The number of promoted electrons in AsSe⁺ from density matrices under an energy cap

AsSe⁺ has a bond of 2.08 Å, with z pointing from As to Se. Ĥ is the Coulomb Hamiltonian of 10 electrons (56 more are frozen) in 8 orbitals: 13σ² 14σ² 15σ² 7π⁴ of Hartree–Fock (RHF) in cc-pVTZ, and the 3 virtual combinations closest to the STO-3G space. Its rounded integrals define a finite-basis problem, not the continuum one. Energies are in mEh, with totals counted from E(RHF) = −4633.861 Eh. The Fock levels are 13σ −1210 (64% on Se), 14σ −927 (59% on As), 15σ −677 (52% on As), 7π −634 (67% on Se), 8π −217 (67% on As) and 16σ 53 (54% on As). Percentages are uncertified weights of orbitals on atoms and, below, of vectors in excitations i → a of the RHF determinant (only the largest are listed).

ψ is the lowest of 328 ¹A₁ states (in C₂v), and A is the number of promoted electrons, the total occupation of the orbitals that RHF leaves empty. Operators are projected on these states. Enclose ⟨A⟩ in ψ by semidefinite programs over the 352 elements of the one- and two-electron density matrices, given the electron number N, the spin S and an upper bound U on the energy. Bounds are rounded outwards. Widths are taken from the printed bounds; other table entries, intermediate steps and diagnostics use unrounded values.

The one-electron matrix of A has the rounded eigenvalues 0 (×5), 1 (×3). Filling the unrounded ones from either end with 5 pairs gives A₋ = 0 ≤ A ≤ A₊ = 6. Every state has ⟨O†O⟩ ≥ 0 for O ~ aa (D), a†a† (Q) and a†a (G), and ⟨O†O + OO†⟩ ≥ 0 for aaa (T1) and a†aa (T2). For O ~ a†a that keep its spin and spatial symmetry, the eigenstate ψ also obeys 8 Brillouin equations ⟨[Ĥ, O]⟩ = 0 (B) and, being the lowest, stability, ⟨[O†, [Ĥ, O]]⟩ ≥ 0 (St). So ⟨A⟩ lies between the extremes of A over all density matrices that pass these tests and have ⟨Ĥ⟩ ≤ U; no gap is needed. With U = −90.32, from full CI, verified dual solutions give these intervals, whose widths are in units of 0.226, the distance from RHF's 0 to the uncertified true 0.226:
conditions | largest block | seconds | energy ≥ | ⟨A⟩ | width
D and occupations ≤ 2 | 16 | 0.39 | −3797 | [A₋, A₊] | 27
DQ | 16 | 0.49 | −518 | [0.01, 3.89] | 17
DQG | 24 | 1.2 | −101 | [0.12, 0.51] | 1.7
DQG + B | 24 | 1.0 | −101 | [0.12, 0.50] | 1.7
DQG + T1 + T2 | 160 | 28 | −91.14 | [0.187, 0.285] | 0.43
DQG + T1 + T2 + B | 160 | 26 | −91.14 | [0.187, 0.285] | 0.43

B removes under 3% of the DQG width. It cannot raise the energy bound, since the relaxed set is closed under orbital rotations. T1 and T2 take the distance from that bound to U from 10.68 to 0.82, for which a square-root law predicts a width of 0.39×√(0.82/10.68) ≈ 0.1; it is 0.098. Keeping occupations between 0 and 2, DQG + B gives [0.11, 0.52] without D, [0.06, 1.08] without Q and [0.01, 3.82] without G.

On states of this N and S, with the squares O†O sorted by O's spin, the DQG certificates read, with rounded multipliers, A − 0.12 ⪰ 0.00603(U − Ĥ) + squares, whose mean in ψ includes 52% from singlet G, 16% from singlet Q and 15% from triplet Q; and 0.51 − A ⪰ 0.0129(U − Ĥ) + squares, whose mean in ψ includes 50% from singlet G, 33% from singlet Q and 11% from triplet G. DQG's extreme one-electron density matrices (uncertified) differ most in:
element | of A | at the minimum | in ψ | at the maximum
8π (one orbital) | 1 | 0.049 | 0.095 | 0.221
7π (one orbital) | 0 | 1.958 | 1.915 | 1.807
15σ–16σ | 0 | 0.019 | 0.047 | 0.088
15σ | 0 | 1.978 | 1.967 | 1.928
The minimum has |⟨[Ĥ, O]⟩| = 8.5 for the rotation of 7π into 8π, and a violated doublet T2 condition, led by a†(7π) a(7π) a(8π). The maximum has |⟨[Ĥ, O]⟩| = 14 for the rotation of 15σ into 16σ, and a violated doublet T2 condition, led by a†(7π) a(7π) a(8π).

Looser caps give these intervals, beside the extremes over genuine states under the same cap:
cap U | all ¹A₁ states (uncertified) | DQG | DQG + B | DQG + B + St
none | – | [A₋, A₊] | [A₋, 5.89] | [A₋, 4.75]
0 (RHF) | [0.00, 1.10] | [A₋, 1.26] | [A₋, 1.26] | [A₋, 1.26]
−80.8 (CISD) | [0.10, 0.43] | [0.07, 0.62] | [0.08, 0.61] | [0.08, 0.61]
−90.32 (full CI) | [0.2222, 0.2292] | [0.12, 0.51] | [0.12, 0.50] | [0.12, 0.50]

With no cap, B and St leave 79% of DQG's interval, and B alone 98%. Every other configuration has A ≥ 1, so the RHF determinant has a weight of at least 0.715 in ψ.